Bound states of a network with six attractive vertices and three leads

The wires are BC, DE, HI, IJ of length 1; AM of length 2; AB, BD, CJ, DF, DG, EH, JK, KL, KM of length 3. Half-infinite leads start at C, F and I. A continuous ψ has the energy ∫ψ′² + Σαψ(vertex)², with α = −1 at A, B, H, J, L and M; α = 0 at C, D, G and K; α = 2 at E, F and I. Count the levels λ = −κ² below the continuum, and bound them.

Bounds on λ and κ are rounded outwards (lower ones down, upper ones up), and for the supersolution κ coth κℓ is rounded down and κ/sinh κℓ up. Percentages and factors come from the printed bounds, and are rounded up.

For given vertex values, named after the vertices, the least energy is approached with ψ linear on the wires and nearly constant on the leads:

−A²/6 + 2B²/3 + 4C²/3 + 2D² + 10E²/3 + 7F²/3 + G²/3 + H²/3 + 4I² + 2J²/3 + K² − 2L²/3 − M²/6 − 2AB/3 − AM − 2BC − 2BD/3 − 2CJ/3 − 2DE − 2DF/3 − 2DG/3 − 2EH/3 − 2HI − 2IJ − 2JK/3 − 2KL/3 − 2KM/3
= (7/3)(F − D/7)² + (1/3)(G − D)² − (2/3)(L + K/2)² − (1/6)(A + 2B + 3M)² + (4/3)(C − 3B/4 − J/4)² + (34/21)(D − 7B/34 − 21E/34)² + (277/102)(E − 21B/277 − 34H/277)² + (81/277)(H − 7B/81 − 277I/81)² + (47/81)(I − 7B/47 − 81J/47)² + (91/188)(B − 75J/91 + 188M/91)² − (401/273)(J + 91K/401 − 225M/401)² + (2989/2406)(K − 1252M/2989)² − (1459/2989)M².

With four negative squares, there are exactly four negative levels.

Cutting every wire at its midpoint lowers all levels, and forcing ψ = 0 at a vertex's neighbours raises the lowest. Either way, each attractive vertex is left at the centre of a star, whose κ solves one equation.

vertex | cut star | pinned star
A, M | κ[tanh(κ) + tanh(3κ/2)] = 1, κ ≤ 0.714 | κ[coth(2κ) + coth(3κ)] = 1, κ ≥ 0.323
B, J | κ[tanh(κ/2) + 2 tanh(3κ/2)] = 1, κ ≤ 0.589 | unbound: Σ1/ℓ = 5/3 ≥ 1
H | κ[tanh(κ/2) + tanh(3κ/2)] = 1, κ ≤ 0.816 | unbound: Σ1/ℓ = 4/3 ≥ 1
L | κ[tanh(3κ/2)] = 1, κ ≤ 1.082 | κ[coth(3κ)] = 1, κ ≥ 0.994

So −1.18 ≤ λ₁ ≤ −0.988.

For given vertex values, the least energy plus κ²∫ψ² is a quadratic form. Its matrix Q has the diagonal α + κ×(leads) + Σκ coth κℓ and the off-diagonals −κ/sinh κℓ. At κ = 1, (κ coth κℓ, κ/sinh κℓ) is (1.313, 0.851) for ℓ = 1; (1.037, 0.276) for ℓ = 2; (1.004, 0.100) for ℓ = 3. Rounded down and applied to (1, 1, 1, 1, 1, 1, 1, 1, 1, 1, 2, 50, 1), Q gives

A: 1.041×1 − 0.100×1 − 0.276×1 = 0.665
B: 2.321×1 − 0.100×(1 + 1) − 0.851×1 = 1.27
C: 3.317×1 − 0.851×1 − 0.100×1 = 2.366
D: 4.325×1 − 0.100×(1 + 1 + 1) − 0.851×1 = 3.174
E: 4.317×1 − 0.851×1 − 0.100×1 = 3.366
F: 4.004×1 − 0.100×1 = 3.904
G: 1.004×1 − 0.100×1 = 0.904
H: 1.317×1 − 0.100×1 − 0.851×1 = 0.366
I: 5.626×1 − 0.851×(1 + 1) = 3.924
J: 2.321×1 − 0.100×(1 + 2) − 0.851×1 = 1.17
K: 3.012×2 − 0.100×(1 + 50 + 1) = 0.824
L: 0.004×50 − 0.100×2 = 0
M: 1.041×1 − 0.276×1 − 0.100×2 = 0.565

Such a positive vector with no negative row (a supersolution) makes Q positive semidefinite, so λ₁ ≥ −1. In general Q has one negative pivot for each level below −κ². Take the pivots from A to M.

At κ = 0.999 they are 1.04, 2.31, 3.00, 4.32, 4.15, 4.00, 1.00, 1.31, 5.07, 2.17, 3.01, 0.00067, 0.947, and at 0.998 the negative one is L's −0.00032, so −0.9981 ≤ λ₁ ≤ −0.9960.
At κ = 0.639 they are 0.414, 1.38, 1.80, 3.10, 3.52, 3.29, 0.654, 0.789, 3.80, 1.22, 1.97, −0.351, 0.0035, and at 0.638 the negative ones are L's −0.35 and M's −0.00056, so −0.4084 ≤ λ₂ ≤ −0.4070.
At κ = 0.265 they are −0.053, 2.52, 1.30, 2.18, 2.98, 2.62, 0.352, 0.393, 1.83, 0.216, 0.784, −0.715, 0.0053, and at 0.264 the negative ones are A's −0.054, L's −0.72 and M's −0.0098, so −0.07023 ≤ λ₃ ≤ −0.06969.
At κ = 0.146 they are −0.131, 1.51, 0.849, 1.95, 2.85, 2.44, 0.290, 0.323, 1.09, −0.356, 1.36, −0.722, 0.0016, and at 0.145 the negative ones are A's −0.13, J's −0.36, L's −0.72 and M's −0.0038, so −0.02132 ≤ λ₄ ≤ −0.02102.

Against those upper bounds, κ² of the deepest cut stars overstates the binding energies by at most 18%, 64%, a factor of 7.4 and a factor of 25, and the supersolution, with κ set just above the numerical ground state's, overstates the first by at most 0.41%.